Certified bond orders and spin densities of a C₉H₉ radical with one hexagon in the Pariser–Parr–Pople model

The molecule is C₉H₉, with the SMILES [CH2]c1ccc(C=C)cc1. Its nine carbons, numbered in that order, have one π orbital each, and the nine bonds are 1–2–…–7, 8–9, 2–9 and 5–8. The Hamiltonian is H = −t Σ hᵢⱼ + U Σ nᵢ↑nᵢ↓ + Σ Vᵢⱼ(nᵢ − 1)(nⱼ − 1), where hᵢⱼ = Σσ (c†ᵢσ cⱼσ + h.c.) hops along a bond. Here t = 2.4 eV and U = 11.26 eV. The geometry is idealized as flat, with bonds of 1.4 Å, regular rings, radial bonds from the rings and 120° angles in the chains; 8–5–6–7 is trans. The last sum has each pair of atoms once. At r Å apart, Vᵢⱼ is Ohno's form U/√(1 + (Ur/14.4)²) rounded to 0.01 eV, which at the shortest distances gives 7.59 eV at 1.40 Å, 5.25 eV at 2.425 Å and 4.68 eV at 2.80 Å.

Consider the lowest state of this finite lattice model with nine π electrons and total spin S = Sᶻ = 1/2, or the equal mixture if there are several. We bound its expectation values of 12 local operators X, such as h₆₇, Sᶻ₁, n₁↑n₁↓ and S₆·S₇. A bond's order is ⟨hᵢⱼ⟩/2.

Bounds are rounded outwards (lower ones down, upper ones up, after a tiny safety margin that can shift even round values). Ratios and percentages come from the printed numbers.

The Hückel levels are ±5.266, ±3.817, ±2.400, ±1.945 and 0 eV, so nine free electrons leave an open shell, with one in the orbital at 0 eV. Atom by atom, the frontier orbital is (0.71, 0, −0.35, 0, 0.35, 0, −0.35, 0, −0.35) at 0 eV. A Lanczos vector of spin 1/2 over 15,876 determinants shows that the lowest doublet has ⟨H⟩ ≤ −19.2959 eV, against −18.1619 eV for the best determinant found, a correlation energy of 1.1340 eV. So that doublet's ⟨X⟩ lies between the least and greatest values over all moments that obey its ceiling on ⟨H⟩, make ⟨A†B⟩ a positive semidefinite matrix, and have ⟨A†Z⟩ = 0 for Z = Σnᵢ − 9 and the total Sᶻ − 1/2 and S⁺. They are also invariant under particle–hole conjugation. A and B run over 1, cᵢσ, nᵢ, nᵢ↑nᵢ↓, cᵢ↑cᵢ↓ and the spins Sᵢ and the families below, together with adjoints, spin-rotated images and i ↔ j.

level | added | moments | ⟨H⟩ ≥ | room under the ceiling | room/correlation energy | seconds for all X
1 | nᵢ↓cᵢ↑ on the 9 atoms | 414 | −22.6007 | 3.3048 | 291% | 5.8
2 | c†ᵢσ cⱼσ′ and cᵢσ cⱼσ′ on the 9 bonds | 998 | −20.2717 | 0.9758 | 86% | 36
3 | Sᶻᵢcⱼ↑ + S⁻ᵢcⱼ↓ on the 9 bonds; nᵢcⱼ↑ on the 9 bonds | 1913 | −19.7936 | 0.4977 | 44% | 180
4 | stationarity conditions, ⟨[H, A†B]⟩ = 0, true of any eigenstate, for A and B of the form cᵢ↑ or nᵢ↓cᵢ↑ | 2047 | −19.7931 | 0.4972 | 44% | 250

Each end of each interval on ⟨X⟩ has its own verified certificate.

X | free electrons | level 1 | level 2 | level 3 | level 4 | trial state
h₁₂ | 1.323 | [−0.65, 2.00] | [0.15, 1.81] | [0.420, 1.669] | [0.595, 1.567] | 1.090
h₂₃ | 1.011 | [−0.49, 1.97] | [0.34, 1.68] | [0.501, 1.516] | [0.535, 1.487] | 1.047
h₂₉ | 1.011 | [−0.49, 1.97] | [0.34, 1.67] | [0.499, 1.514] | [0.533, 1.485] | 1.041
h₅₆ | 0.892 | [−0.67, 1.93] | [0.04, 1.59] | [0.225, 1.357] | [0.236, 1.336] | 0.716
h₆₇ | 1.753 | [−0.32, 2.01] | [0.61, 1.99] | [1.030, 1.958] | [1.063, 1.950] | 1.725
h₆₇ − h₅₆ | 0.861 | [−1.86, 2.52] | [−0.80, 1.88] | [−0.218, 1.675] | [−0.155, 1.653] | 1.009
Sᶻ₁ | 0.250 | [−0.26, 0.51] | [−0.16, 0.50] | [−0.021, 0.477] | [0.032, 0.440] | 0.343
Sᶻ₂ | 0.000 | [−0.25, 0.44] | [−0.18, 0.22] | [−0.154, 0.158] | [−0.113, 0.104] | −0.056
n₁↑n₁↓ | 0.188 | [−0.01, 0.47] | [0.00, 0.27] | [0.016, 0.216] | [0.031, 0.191] | 0.094
n₂↑n₂↓ | 0.250 | [0.02, 0.47] | [0.08, 0.37] | [0.120, 0.307] | [0.121, 0.307] | 0.210
S₅·S₆ | −0.075 | [−0.69, 0.69] | [−0.46, 0.18] | [−0.329, 0.072] | [−0.321, 0.071] | −0.080
S₆·S₇ | −0.288 | [−0.75, 0.75] | [−0.64, 0.00] | [−0.589, −0.172] | [−0.588, −0.177] | −0.437

No level proves that bond 6–7 has a higher order than 5–6, that the interaction lowers ⟨n₁↑n₁↓⟩, that the interaction lowers ⟨S₆·S₇⟩ or that the spin density on atom 2 is negative, as in the trial state. Subtracting level 4's intervals of h₆₇ and h₅₆ would give [−0.273, 1.714], 1.10 times as wide as bounding the difference itself. Stationarity narrows the intervals by 1% for n₂↑n₂↓ up to 30% for Sᶻ₂.

A worse trial state raises the ceiling. At level 3 the interval for h₅₆ then grows like this:

ceiling raised by | room | interval | width/√room
0 | 0.4977 | [0.225, 1.357] | 1.6
0.5 | 0.9977 | [−0.014, 1.559] | 1.6
1 | 1.4977 | [−0.199, 1.695] | 1.5
7 | 7.4977 | [−1.428, 2.001] | 1.3

From the first row to the third, the width goes as the room to the power 0.47, near the ½ expected if the least energy at fixed ⟨X⟩ is quadratic in ⟨X⟩.